Cutting a C₂₃H₁₇ radical with four hexagons into fragments: lower bounds in the Hubbard model

The molecule is C₂₃H₁₇, with the SMILES C=Cc1ccc([CH]c2ccc3c(ccc4ccccc43)c2)cc1. Its 23 carbons, numbered in that order, have one π orbital each, and the 26 bonds are 1–2–…–20, 22–23, 3–23, 6–22, 8–21, 11–20, 12–21 and 15–20. The Hamiltonian is H = −t Σ hᵢⱼ + U Σ nᵢ↑nᵢ↓, where hᵢⱼ = Σσ (c†ᵢσ cⱼσ + h.c.) hops along a bond. Here t = 1 and U = 12, so energies are in units of t.

We bound E₀, the lowest energy of this finite lattice model with 23 π electrons, using interacting pieces of at most six atoms.

Bounds are rounded outwards (lower ones down, upper ones up). Gaps and percentages come from the printed numbers.

From above, the best determinant found gives −4.292 and a matrix-product state of bond dimension 300 gives E₀ ≤ −5.644, with a hopping energy of −11.0. For a lower bound, put xᵢ = nᵢ − 1 and qᵢ = xᵢ²/2. Since Σxᵢ = 0, the on-site terms equal 12Σqᵢ. If H is cut into pieces, E₀ is at least the sum of their lowest eigenvalues, each taken over all electron numbers N and spins S (Anderson's bound).

Start with the bonds. Each term is shared equally among those of the 26 pieces that contain it. Like pieces share a row.

piece | how many | N, S | energy ≥
−h₁₂ + 12q₁ + 6q₂ | 1 | 2, 0 | −0.4245
−h₂₃ + 6q₂ + 4q₃ | 15 | 2, 0 | −0.7016
−h₄₅ + 6(q₄ + q₅) | 7 | 2, 0 | −0.6056
−h₁₁,₁₂ + 4(q₁₁ + q₁₂) | 3 | 2, 0 | −0.8285

So E₀ ≥ −0.4245 − 15×0.7016 − 7×0.6056 − 3×0.8285 = −17.6732. The pieces' ground states disagree: ⟨q₂⟩ is 0.022 in {1, 2} but 0.055 in {2, 3} (the symmetry-averaged trial state has 0.018). Moving a little of a term to the piece where it contributes the higher energy raises the sum.

The next table tunes the shares, then adds a free-electron piece that spans the whole graph (its minimum is −Σ|one-electron levels|), and then lets overlapping pieces trade terms Sᵢ·Sⱼ, xᵢxⱼ and longer hops that cancel in the sum. A piece that lies inside a larger one is dropped. A linking piece is a bond that those rings miss, with its neighbours if that makes at most six.

pieces | how many | atoms in each | equal | tuned | free piece | trades | gap/hopping energy | seconds
bonds | 26 | 2 | −17.68 | −17.41 | −17.28 | −17.28 | 106% | 1.0
stars (an atom and its neighbours) | 22 | 3–4 | −9.59 | −7.02 | −7.02 | −6.92 | 12% | 3.8
connected triples | 36 | 3 | −10.70 | −8.33 | −8.33 | −8.30 | 24% | 8.0
hexagons with linking pieces | 7 | 5–6 | −8.01 | −7.01 | −7.01 | −6.93 | 12% | 16
connected sets of four | 56 | 4 | −10.04 | −6.73 | −6.73 | −6.46 | 7.4% | 72
bonds with all their neighbours | 25 | 4–6 | −8.98 | −6.38 | −6.38 | −6.19 | 5.0% | 39

For the bonds with all their neighbours, the three steps remove 78%, 0% and 6% of the equal shares' gap. The connected sets of four end above the hexagons with linking pieces, although the latter have up to six atoms.

Here is a whole certificate on the hexagons with linking pieces, with the shares from the column “tuned” rounded. A piece's slack is its mean in the trial state less its bound.

piece | copies | N, S | energy ≥ | slack
−(h₁₂ + h₂₃) − 0.4(h₃₄ + h₃,₂₃) + 12(q₁ + q₂) + 10.1q₃ + 0.4(q₄ + q₂₃) | 1 | 5, 1/2 | −0.670 | 0.045
−0.6(h₃₄ + h₃,₂₃) − (h₄₅ + h₂₂,₂₃) − 0.5(h₅₆ + h₆,₂₂) + 1.9q₃ + 11.6(q₄ + q₂₃) + 11.3(q₅ + q₂₂) − 0.2q₆ | 1 | 6, 0 | −1.066 | 0.078
−0.5(h₅₆ + h₆,₂₂) − 0.8h₆₇ − 0.2h₇₈ + 0.7(q₅ + q₂₂) + 12.3q₆ + 6.2q₇ − 0.1q₈ | 1 | 4, 1 or 6, 1 | −0.472 | 0.096
−0.2h₆₇ − 0.8h₇₈ − 0.6h₈₉ − 0.5h₈,₂₁ − 0.1q₆ + 5.8q₇ + 12.3q₈ + 1.5q₉ + 0.2q₂₁ | 1 | 4, 1 or 6, 1 | −0.516 | 0.099
−0.4(h₈₉ + h₁₁,₁₂) − 0.5h₈,₂₁ − (h₉,₁₀ + h₁₀,₁₁ + h₁₂,₂₁) − 0.2q₈ + 10.5q₉ + 12q₁₀ + 4q₁₁ + 6.3q₁₂ + 11.8q₂₁ | 1 | 6, 0 | −1.263 | 0.274
−0.6(h₁₁,₁₂ + h₁₅,₂₀) − (h₁₁,₂₀ + h₁₂,₁₃ + h₁₃,₁₄ + h₁₄,₁₅) + 8q₁₁ + 5.7q₁₂ + 12(q₁₃ + q₁₄) + 6.2q₁₅ + 8.1q₂₀ | 1 | 6, 0 | −1.565 | 0.573
−(h₁₅,₁₆ + h₁₆,₁₇ + h₁₇,₁₈ + h₁₈,₁₉ + h₁₉,₂₀) − 0.4h₁₅,₂₀ + 5.8q₁₅ + 12(q₁₆ + q₁₇ + q₁₈ + q₁₉) + 3.9q₂₀ | 1 | 6, 0 | −1.508 | 0.251

So E₀ ≥ −0.670 − 1.066 − 0.472 − 0.516 − 1.263 − 1.565 − 1.508 = −7.060. The slacks add up to 1.416, which is this certificate's gap, and 40% of that lies in the piece on {11, 12, 13, 14, 15, 20}. The best entry in the table of all the cuts gives −6.19 ≤ E₀ ≤ −5.644.